# A lower bound from sets of anticommuting Pauli strings: the π electrons of the molecule C=BBCC

The molecule C₃H₈B₂ (SMILES C=BBCC, with its heavy atoms numbered from the left). Bond lengths in Å: C1–B2 1.40. We keep 2 electrons in 3 atom-centred combinations of RHF/6-31G orbitals, and freeze the other 34. They are 1 = p(C1), 2 = p(B2), 3 = p(B3). Only the Coulomb integrals (pp|qq) are kept, and the mean field of the others is included in h.

H = Σ h_pq E_pq + ½ Σ (pq|rs) (E_pq E_rs − δ_qr E_ps), where E_pq = a†_p↑ a_q↑ + a†_p↓ a_q↓. It is defined by these rounded integrals, in units of 10 millihartree, with h_pq = h_qp and (pq|rs) = (qp|rs) = (rs|pq). Any others are zero.
h11 = −66, h22 = −52, h33 = −26, h12 = −14, h13 = 3, h23 = −12
(11|11) = 61, (11|22) = 31, (11|33) = 17, (22|22) = 51, (22|33) = 28, (33|33) = 50

Proved bounds are rounded outwards, and the gaps between them come from the printed numbers. Means, estimates and other approximate numbers below are rounded one at a time, so a list of them can miss its exact total in the last digit, and one that shows as zero may just be small. The bounds and gains that are used to compare choices come from unrounded coefficients, so a proof with rounded ones can differ from them. Choices that are combined are tuned again together, so their gains do not simply add.

The aim is to bound the lowest energy E with one up and one down electron from below, mainly by using which terms of H anticommute.

## Pauli strings

Give each spin orbital a qubit, and write a string as its 3 up qubits, a dot and its 3 down qubits. The Jordan–Wigner mapping turns an occupation into (1 − Z)/2, and a hop a†_p a_q + a†_q a_p into (XZ…ZX + YZ…ZY)/2, running from p to q. With fixed numbers of up and down electrons, exchanging X and Y in a half that has an even number of each, as all of ours do, leaves a string's mean unchanged, and so does exchanging the two halves, in a ground state that is even or odd under reversing all spins. So we may add up the coefficients of such equivalent strings, and later use whichever of them is convenient. Then E is the mean, in that ground state, of
−27.5 − 12.5 ZII·III − 32.5 IZI·III − 44 IIZ·III + 15.5 ZZI·III + 8.5 ZIZ·III + 15.25 ZII·ZII + 15.5 ZII·IZI + 8.5 ZII·IIZ + 14 IZZ·III + 12.75 IZI·IZI + 14 IZI·IIZ + 12.5 IIZ·IIZ − 28 XXI·III + 6 XZX·III − 24 IXX·III

Each string P has P² = 1, so 1 ± P = (1 ± P)²/2 is a square. Bounding every string by itself gives E ≥ −27.5 − 263.5 = −291.

## A trial state

H is small enough to diagonalize numerically, so we use the ground state and its energy to choose a short trial state, allowing up to nine configurations and 36 determinants in all. For an upper bound, mix these configurations, where |↑↓0⟩ means a†_1↑ a†_2↓ acting on the vacuum, and so on:
φ1 = |↑↓0⟩ − |↓↑0⟩
φ2 = |200⟩
φ3 = |020⟩
φ4 = |↑0↓⟩ − |↓0↑⟩
φ5 = |0↑↓⟩ − |0↓↑⟩
The determinant |↑↓0⟩ has the energy −66 − 52 + 31 = −87. By the Slater–Condon rules, the lower triangle of ⟨φi|H + 87|φj⟩ is
φ1: 0
φ2: −28, 16
φ3: −28, 0, 34
φ4: −24, 6, 0, 24
φ5: 6, 0, −24, −28, 74
Take ψ = 20 φ1 + 14 φ2 + 11 φ3 + 7 φ4 + 3 φ5. Then ⟨ψ|H + 87|ψ⟩ = −26492 and ⟨ψ|ψ⟩ = 1233, so E ≤ −87 − 26492/1233 ≤ −108.48.

## Using the numbers of electrons

A term c P wastes |c| + c ⟨P⟩, which we work out, like the later slacks and sums of squares, from unrounded means. In ψ, the strings with only Z waste about 153.4, and the others waste 29.1. But the numbers of electrons are fixed, so
M↑ = −1 + ZII·III + IZI·III + IIZ·III
is zero. So we can add ½ (M B + B M) for any B, which is the product M B without the pairs of strings that anticommute. Each string in B adds its coefficient to all its products with a single Z, so it can reduce several of them at once. We can also subtract a product (1 ± P)(1 ± P′) of commuting strings, which is a square, and wastes little if one factor nearly vanishes in ψ. We let B have a constant, each single Z and each hop with a nonzero (pq|rr), and allow every product in which P and P′ are single Z, or are ZZ that share a Z. We expect good multiples to cancel the strings whose signs are wrong for ψ, and to leave large ones with the right sign, as the next step will need those. To find the multiples, we don't use ψ, but look ahead, and tune them for a high bound together with sets of anticommuting strings of any size, with a small penalty on the products. We keep those multiples throughout, though others may suit single strings or pairs better. With multiples that were tuned numerically, together with anticommuting sets, adding
M↑ (7.25 − ZII·III − 9 IZI·III − 5 IIZ·III − 7.25 III·ZII − 12.75 III·IZI − 1.25 III·IIZ)
and subtracting
1.5(1 + ZII·III)(1 + III·ZII) + 11.25(1 − IIZ·III)(1 − III·IIZ) + (1 + ZZI·III)(1 + ZII·ZII)
leaves the constant −63.5 and these strings.

| string | coefficient | mean in ψ |
| --- | --- | --- |
| IZI·III | −3.5 | 0.14 |
| IIZ·III | −8 | 0.91 |
| ZZI·III | 4.5 | −0.91 |
| ZIZ·III | 2.5 | −0.14 |
| ZII·ZII | 5.5 | −0.46 |
| ZII·IZI | −5.5 | 0.39 |
| XXI·III | −28 | 0.85 |
| XZX·III | 6 | 0.26 |
| IXX·III | −24 | 0.28 |

The products waste about 0.7. Now the strings with only Z waste about 12.7 and the others 29.1, and bounding each by itself gives E ≥ −63.5 − 87.5 = −151.

## Pairs of anticommuting strings

Two strings anticommute when the number of places at which they have different letters, neither of them I, is odd. If all the strings in A = Σ c P anticommute with each other, their cross terms cancel and A² = Σ c². So for any r ≥ √(Σ c²), r + A ≥ (r + A)²/2r ≥ 0, and the whole set costs r in place of Σ |c|. We take r to be that root, rounded up. A small term x that joins a large term z then adds only about x²/2z. So we expect a string whose mean is small to do best with a partner that is large and already has the right sign. A large string can be divided among several sets, and it is best divided in proportion to the sizes of its partners.

Searching numerically through the 16 inequivalent pairs for the best bound, and then dropping any that add little, gives these.

| set | r | slack in ψ |
| --- | --- | --- |
| 5.5 ZII·ZII − 6.2 XXI·III | 8.29 | 0.54 |
| −5.5 ZII·IZI − 6.2 XXI·III | 8.29 | 0.90 |
| −6.8 XXI·III + 6 XZX·III | 9.07 | 4.86 |
| −8 IIZ·III − 7.1 IXX·III | 10.7 | 1.46 |
| 4.5 ZZI·III − 4 IXX·III | 6.03 | 0.83 |
| −3.5 IZI·III − 3.1 IYY·III | 4.68 | 3.32 |
| 2.5 ZIZ·III − 2.2 IYY·III | 3.34 | 2.37 |
| −8.8 XXI·III − 7.6 IYY·III | 11.63 | 2.06 |

Hence E ≥ −63.5 − 8.29 − 8.29 − 9.07 − 10.7 − 6.03 − 4.68 − 3.34 − 11.63 = −125.53.

## Larger sets

The same square shows that the means of anticommuting strings obey the uncertainty relation Σ ⟨P⟩² ≤ 1. The bound above, with its best shares, would be reached if each string had the mean −c/r of its set, or ±1 outside any set. A larger set can help only if those means break the relation. Repeat the numerical search, with sets of any size. Its result includes six larger sets. The table has the three with the largest r, and for comparison four random sets, cut to their three largest strings. The last column is what each would add alone to the pairs' bound (computed, not proved).

| source | strings | means that reach the bound | their sum of squares | the same sum in ψ | gain |
| --- | --- | --- | --- | --- | --- |
| the search | ZII·IZI, III·XXI, III·IYY | 0.66, 0.75, 0.66 | 1.44 | 0.95 | 2.6 |
| the search | IIZ·III, XZX·III, IXX·III | 0.75, −0.66, 0.66 | 1.44 | 0.97 | 2.2 |
| the search | IZI·III, XXI·III, IYY·III | 0.75, 0.75, 0.66 | 1.56 | 0.81 | 2.2 |
| random | ZZI·III, XZX·III, IXX·III | −0.75, −0.66, 0.66 | 1.44 | 0.97 | 1.4 |
| random | ZIZ·III, XXI·III, IYY·III | −0.75, 0.75, 0.66 | 1.56 | 0.81 | 1.6 |
| random | ZII·ZII, XXI·III, XZX·III | −0.66, 0.75, −0.66 | 1.44 | 0.99 | 2.2 |
| random | ZII·IZI, XXI·III, XZX·III | 0.66, 0.75, −0.66 | 1.44 | 0.93 | 2.2 |

In full, that search gives these sets.

| set | r | slack in ψ |
| --- | --- | --- |
| 5.5 ZII·ZII − 6.5 XXI·III + 2.2 XZX·III | 8.8 | 1.36 |
| −8 IIZ·III + 2.4 XZX·III − 5.4 IXX·III | 9.95 | 1.80 |
| 4.5 ZZI·III + 1.4 XZX·III − 3 IXX·III | 5.59 | 1.03 |
| −3.5 IZI·III − 6.5 XXI·III − 4.8 IYY·III | 8.81 | 1.48 |
| 2.5 ZIZ·III − 4.7 XXI·III − 3.4 IYY·III | 6.32 | 1.04 |
| −5.5 ZII·IZI − 10.3 III·XXI − 7.4 III·IYY | 13.83 | 0.89 |

Hence E ≥ −63.5 − 8.8 − 9.95 − 5.59 − 8.81 − 6.32 − 13.83 = −116.8.

## Result

So −116.80 ≤ E ≤ −108.48 is proved for this Hamiltonian. The window is 8.32 wide (about 83 millihartree). Diagonalizing in floating point gives E ≈ −108.50, which isn't part of the proof.

# The same method for the π electrons of the molecule C=BBCC with its C1–B2 bond stretched to 1.60 Å

The molecule C₃H₈B₂ (SMILES C=BBCC, with its heavy atoms numbered from the left), with its C1–B2 bond stretched from 1.40 to 1.60 Å. We keep 2 electrons in 3 atom-centred combinations of RHF/6-31G orbitals, and freeze the other 34. They are 1 = p(C1), 2 = p(B2), 3 = p(B3). Only the Coulomb integrals (pp|qq) are kept, and the mean field of the others is included in h.

H = Σ h_pq E_pq + ½ Σ (pq|rs) (E_pq E_rs − δ_qr E_ps), where E_pq = a†_p↑ a_q↑ + a†_p↓ a_q↓. It is defined by these rounded integrals, in units of 10 millihartree, with h_pq = h_qp and (pq|rs) = (qp|rs) = (rs|pq). Any others are zero.
h11 = −64, h22 = −51, h33 = −26, h12 = −11, h13 = 2, h23 = −12
(11|11) = 59, (11|22) = 29, (11|33) = 16, (22|22) = 50, (22|33) = 27, (33|33) = 50

The aim is to bound the lowest energy E with one up and one down electron from below, mainly by using which terms of H anticommute.

## Pauli strings

Give each spin orbital a qubit, and write a string as its 3 up qubits, a dot and its 3 down qubits. With fixed numbers of up and down electrons, exchanging X and Y in a half that has an even number of each, as all of ours do, leaves a string's mean unchanged, and so does exchanging the two halves, in a ground state that is even or odd under reversing all spins. So we may add up the coefficients of such equivalent strings, and later use whichever of them is convenient. Then E is the mean, in that ground state, of
−29.25 − 10.5 ZII·III − 30 IZI·III − 42 IIZ·III + 14.5 ZZI·III + 8 ZIZ·III + 14.75 ZII·ZII + 14.5 ZII·IZI + 8 ZII·IIZ + 13.5 IZZ·III + 12.5 IZI·IZI + 13.5 IZI·IIZ + 12.5 IIZ·IIZ − 22 XXI·III + 4 XZX·III − 24 IXX·III

Bounding every string by itself gives E ≥ −29.25 − 244.25 = −273.5.

## A trial state

H is small enough to diagonalize numerically, so we use the ground state and its energy to choose a short trial state, allowing up to nine configurations and 36 determinants in all. For an upper bound, mix these configurations, where |↑↓0⟩ means a†_1↑ a†_2↓ acting on the vacuum, and so on:
φ1 = |↑↓0⟩ − |↓↑0⟩
φ2 = |200⟩
φ3 = |020⟩
φ4 = |↑0↓⟩ − |↓0↑⟩
φ5 = |0↑↓⟩ − |0↓↑⟩
The determinant |↑↓0⟩ has the energy −64 − 51 + 29 = −86. By the Slater–Condon rules, the lower triangle of ⟨φi|H + 86|φj⟩ is
φ1: 0
φ2: −22, 17
φ3: −22, 0, 34
φ4: −24, 4, 0, 24
φ5: 4, 0, −24, −22, 72
Take ψ = 20 φ1 + 12 φ2 + 10 φ3 + 9 φ4 + 3 φ5. Then ⟨ψ|H + 86|ψ⟩ = −20844 and ⟨ψ|ψ⟩ = 1224, so E ≤ −86 − 20844/1224 ≤ −103.02.

## Using the numbers of electrons

A term c P wastes |c| + c ⟨P⟩, which we work out, like the later slacks and sums of squares, from unrounded means. In ψ, the strings with only Z waste about 144.4, and the others waste 26.1. But the numbers of electrons are fixed, so
M↑ = −1 + ZII·III + IZI·III + IIZ·III
is zero. So we can add ½ (M B + B M) for any B, which is the product M B without the pairs of strings that anticommute. With multiples that were tuned numerically, together with anticommuting sets, adding
M↑ (7 − ZII·III − 8 IZI·III − 5.5 IIZ·III − 7 III·ZII − 12.5 III·IZI − III·IIZ)
and subtracting
2.25(1 + ZII·III)(1 + III·ZII) + 11.5(1 − IIZ·III)(1 − III·IIZ) + 2.5(1 + ZZI·III)(1 + ZII·ZII)
leaves the constant −67 and these strings.

| string | coefficient | mean in ψ |
| --- | --- | --- |
| IZI·III | −2.5 | 0.17 |
| IIZ·III | −5.5 | 0.85 |
| ZZI·III | 3 | −0.85 |
| ZIZ·III | 1.5 | −0.17 |
| ZII·ZII | 3 | −0.57 |
| ZII·IZI | −7.5 | 0.45 |
| XXI·III | −22 | 0.76 |
| XZX·III | 4 | 0.27 |
| IXX·III | −24 | 0.34 |

The products waste about 0.9. Now the strings with only Z waste about 10.0 and the others 26.1, and bounding each by itself gives E ≥ −67 − 73 = −140.

## Pairs of anticommuting strings

Searching numerically through the 16 inequivalent pairs for the best bound, and then dropping any that add little, gives these.

| set | r | slack in ψ |
| --- | --- | --- |
| −7.5 ZII·IZI − 8.2 XXI·III | 11.12 | 1.46 |
| 3 ZII·ZII + 4 XZX·III | 5 | 4.38 |
| −5.5 IIZ·III − 5 IXX·III | 7.44 | 1.03 |
| 3 ZZI·III − 2.7 IXX·III | 4.04 | 0.55 |
| −2.5 IZI·III − 2.3 IYY·III | 3.4 | 2.19 |
| 1.5 ZIZ·III − 1.4 IYY·III | 2.06 | 1.33 |
| −13.8 XXI·III − 12.6 IYY·III | 18.69 | 3.84 |

Hence E ≥ −67 − 11.12 − 5 − 7.44 − 4.04 − 3.4 − 2.06 − 18.69 = −118.75.

## Larger sets

Repeat the numerical search, with sets of any size. Its result includes six larger sets. The table has the three with the largest r, and for comparison four random sets, cut to their three largest strings. The last column is what each would add alone to the pairs' bound (computed, not proved).

| source | strings | means that reach the bound | their sum of squares | the same sum in ψ | gain |
| --- | --- | --- | --- | --- | --- |
| the search | ZII·IZI, III·XXI, III·IYY | 0.67, 0.74, 0.67 | 1.45 | 0.91 | 3.7 |
| the search | IIZ·III, XZX·III, IXX·III | 0.74, −0.80, 0.67 | 1.64 | 0.92 | 1.3 |
| the search | IZI·III, XXI·III, IYY·III | 0.74, 0.74, 0.67 | 1.55 | 0.73 | 1.7 |
| random | ZZI·III, XZX·III, IXX·III | −0.74, −0.80, 0.67 | 1.64 | 0.92 | 1.0 |
| random | ZIZ·III, XXI·III, IYY·III | −0.74, 0.74, 0.67 | 1.55 | 0.73 | 1.0 |
| random | ZII·ZII, XXI·III, XZX·III | −0.60, 0.74, −0.80 | 1.55 | 0.98 | 1.5 |
| random | ZII·IZI, XXI·III, XZX·III | 0.67, 0.74, −0.80 | 1.64 | 0.86 | 1.5 |

In full, that search gives these sets.

| set | r | slack in ψ |
| --- | --- | --- |
| 3 ZII·ZII − 3 XXI·III + 1.1 XZX·III | 4.39 | 0.69 |
| −5.5 IIZ·III + 1.9 XZX·III − 4.5 IXX·III | 7.36 | 1.65 |
| 3 ZZI·III + XZX·III − 2.4 IXX·III | 3.97 | 0.86 |
| −2.5 IZI·III − 4.1 XXI·III − 3.7 IYY·III | 6.07 | 1.25 |
| 1.5 ZIZ·III − 2.5 XXI·III − 2.2 IYY·III | 3.66 | 0.74 |
| −7.5 ZII·IZI − 12.4 III·XXI − 11.2 III·IYY | 18.32 | 1.61 |

Hence E ≥ −67 − 4.39 − 7.36 − 3.97 − 6.07 − 3.66 − 18.32 = −110.77.

## Result

So −110.77 ≤ E ≤ −103.02 is proved for this Hamiltonian. The window is 7.75 wide (about 78 millihartree). Diagonalizing in floating point gives E ≈ −103.07, which isn't part of the proof.

# The same method for the π electrons of the molecule C=BBCC with its C1–B2 bond stretched to 1.90 Å

The molecule C₃H₈B₂ (SMILES C=BBCC, with its heavy atoms numbered from the left), with its C1–B2 bond stretched from 1.40 to 1.90 Å. We keep 2 electrons in 3 atom-centred combinations of RHF/6-31G orbitals, and freeze the other 34. They are 1 = p(C1), 2 = p(B2), 3 = p(B3). Only the Coulomb integrals (pp|qq) are kept, and the mean field of the others is included in h.

H = Σ h_pq E_pq + ½ Σ (pq|rs) (E_pq E_rs − δ_qr E_ps), where E_pq = a†_p↑ a_q↑ + a†_p↓ a_q↓. It is defined by these rounded integrals, in units of 10 millihartree, with h_pq = h_qp and (pq|rs) = (qp|rs) = (rs|pq). Any others are zero.
h11 = −60, h22 = −50, h33 = −26, h12 = −7, h13 = 2, h23 = −12
(11|11) = 58, (11|22) = 26, (11|33) = 15, (22|22) = 48, (22|33) = 27, (33|33) = 50

The aim is to bound the lowest energy E with one up and one down electron from below, mainly by using which terms of H anticommute.

## Pauli strings

Give each spin orbital a qubit, and write a string as its 3 up qubits, a dot and its 3 down qubits. With fixed numbers of up and down electrons, exchanging X and Y in a half that has an even number of each, as all of ours do, leaves a string's mean unchanged, and so does exchanging the two halves, in a ground state that is even or odd under reversing all spins. So we may add up the coefficients of such equivalent strings, and later use whichever of them is convenient. Then E is the mean, in that ground state, of
−29 − 10 ZII·III − 27 IZI·III − 41 IIZ·III + 13 ZZI·III + 7.5 ZIZ·III + 14.5 ZII·ZII + 13 ZII·IZI + 7.5 ZII·IIZ + 13.5 IZZ·III + 12 IZI·IZI + 13.5 IZI·IIZ + 12.5 IIZ·IIZ − 14 XXI·III + 4 XZX·III − 24 IXX·III

Bounding every string by itself gives E ≥ −29 − 227 = −256.

## A trial state

H is small enough to diagonalize numerically, so we use the ground state and its energy to choose a short trial state, allowing up to nine configurations and 36 determinants in all. For an upper bound, mix these configurations, where |↑↓0⟩ means a†_1↑ a†_2↓ acting on the vacuum, and so on:
φ1 = |↑↓0⟩ − |↓↑0⟩
φ2 = |↑0↓⟩ − |↓0↑⟩
φ3 = |020⟩
φ4 = |200⟩
φ5 = |0↑↓⟩ − |0↓↑⟩
The determinant |↑↓0⟩ has the energy −60 − 50 + 26 = −84. By the Slater–Condon rules, the lower triangle of ⟨φi|H + 84|φj⟩ is
φ1: 0
φ2: −24, 26
φ3: −14, 0, 32
φ4: −14, 4, 0, 22
φ5: 4, −14, −24, 0, 70
Take ψ = 20 φ1 + 10 φ2 + 8 φ3 + 7 φ4 + 3 φ5. Then ⟨ψ|H + 84|ψ⟩ = −12596 and ⟨ψ|ψ⟩ = 1131, so E ≤ −84 − 12596/1131 ≤ −95.13.

## Using the numbers of electrons

A term c P wastes |c| + c ⟨P⟩, which we work out, like the later slacks and sums of squares, from unrounded means. In ψ, the strings with only Z waste about 135.6, because they can't all take their best signs at once, and the others waste 25.2. But the numbers of electrons are fixed, so
M↑ = −1 + ZII·III + IZI·III + IIZ·III
is zero. So we can add ½ (M B + B M) for any B, which is the product M B without the pairs of strings that anticommute. With multiples that were tuned numerically, together with anticommuting sets, adding
M↑ (6.25 − 0.75 ZII·III − 7.5 IZI·III − 6 IIZ·III − 6 III·ZII − 12 III·IZI − 1.5 III·IIZ)
and subtracting
1.5(1 + ZII·III)(1 + III·ZII) + 11(1 − IIZ·III)(1 − III·IIZ) + 2(1 + ZZI·III)(1 + ZII·ZII)
leaves the constant −64 and these strings.

| string | coefficient | mean in ψ |
| --- | --- | --- |
| IZI·III | −1.25 | 0.16 |
| IIZ·III | −5.25 | 0.81 |
| ZZI·III | 2.75 | −0.81 |
| ZIZ·III | 0.75 | −0.16 |
| ZII·ZII | 5 | −0.77 |
| ZII·IZI | −7 | 0.61 |
| XXI·III | −14 | 0.58 |
| XZX·III | 4 | 0.23 |
| IXX·III | −24 | 0.40 |

The products waste about 0.5. Now the strings with only Z waste about 7.1 and the others 25.2, and bounding each by itself gives E ≥ −64 − 64 = −128.

## Pairs of anticommuting strings

Searching numerically through the 16 inequivalent pairs for the best bound, and then dropping any that add little, gives these.

| set | r | slack in ψ |
| --- | --- | --- |
| 5 ZII·ZII − 4.6 XXI·III | 6.8 | 0.27 |
| −3.7 XXI·III + 4 XZX·III | 5.45 | 4.21 |
| −5.25 IIZ·III − 5.7 IXX·III | 7.75 | 1.25 |
| 2.75 ZZI·III − 3 IXX·III | 4.07 | 0.66 |
| −1.25 IZI·III − 1.4 IYY·III | 1.88 | 1.12 |
| −5.7 XXI·III − 6.3 IYY·III | 8.5 | 2.68 |
| −7 ZII·IZI − 7.6 III·IYY | 10.34 | 3.08 |

That leaves, outside any set,
0.75 ZIZ·III
whose sizes add up to 0.75, with a slack of about 0.63 in ψ.
Hence E ≥ −64 − 6.8 − 5.45 − 7.75 − 4.07 − 1.88 − 8.5 − 10.34 − 0.75 = −109.54.

## Larger sets

Repeat the numerical search, with sets of any size. Its result includes six larger sets. The table has the three with the largest r, and for comparison four random sets, cut to their three largest strings. The last column is what each would add alone to the pairs' bound (computed, not proved).

| source | strings | means that reach the bound | their sum of squares | the same sum in ψ | gain |
| --- | --- | --- | --- | --- | --- |
| the search | ZII·IZI, III·XXI, III·IYY | 0.68, 0.68, 0.74 | 1.46 | 0.87 | 2.8 |
| the search | IIZ·III, XZX·III, IXX·III | 0.68, −0.74, 0.74 | 1.54 | 0.86 | 1.9 |
| the search | ZII·ZII, XXI·III, XZX·III | −0.74, 0.68, −0.74 | 1.54 | 0.98 | 1.9 |
| random | IZI·III, XXI·III, IYY·III | 0.68, 0.68, 0.74 | 1.46 | 0.52 | 0.8 |
| random | ZZI·III, XZX·III, IXX·III | −0.68, −0.74, 0.74 | 1.54 | 0.86 | 1.3 |
| random | ZIZ·III, XXI·III, IYY·III | −1.00, 0.68, 0.74 | 2.00 | 0.52 | 0.7 |
| random | ZII·IZI, XXI·III, XZX·III | 0.68, 0.68, −0.74 | 1.46 | 0.76 | 1.3 |

In full, that search gives these sets.

| set | r | slack in ψ |
| --- | --- | --- |
| 5 ZII·ZII − 3.2 XXI·III + 1.3 XZX·III | 6.08 | 0.67 |
| −5.25 IIZ·III + 1.8 XZX·III − 5.9 IXX·III | 8.11 | 1.95 |
| 2.75 ZZI·III + 0.9 XZX·III − 3.1 IXX·III | 4.25 | 1.01 |
| −1.25 IZI·III − 1.5 XXI·III − 2.1 IYY·III | 2.87 | 0.96 |
| 0.75 ZIZ·III − 0.9 XXI·III − 1.3 IYY·III | 1.75 | 0.59 |
| −7 ZII·IZI − 8.4 III·XXI − 11.6 III·IYY | 15.95 | 2.20 |

Hence E ≥ −64 − 6.08 − 8.11 − 4.25 − 2.87 − 1.75 − 15.95 = −103.01.

## Result

So −103.01 ≤ E ≤ −95.13 is proved for this Hamiltonian. The window is 7.88 wide (about 79 millihartree). Diagonalizing in floating point gives E ≈ −95.15, which isn't part of the proof.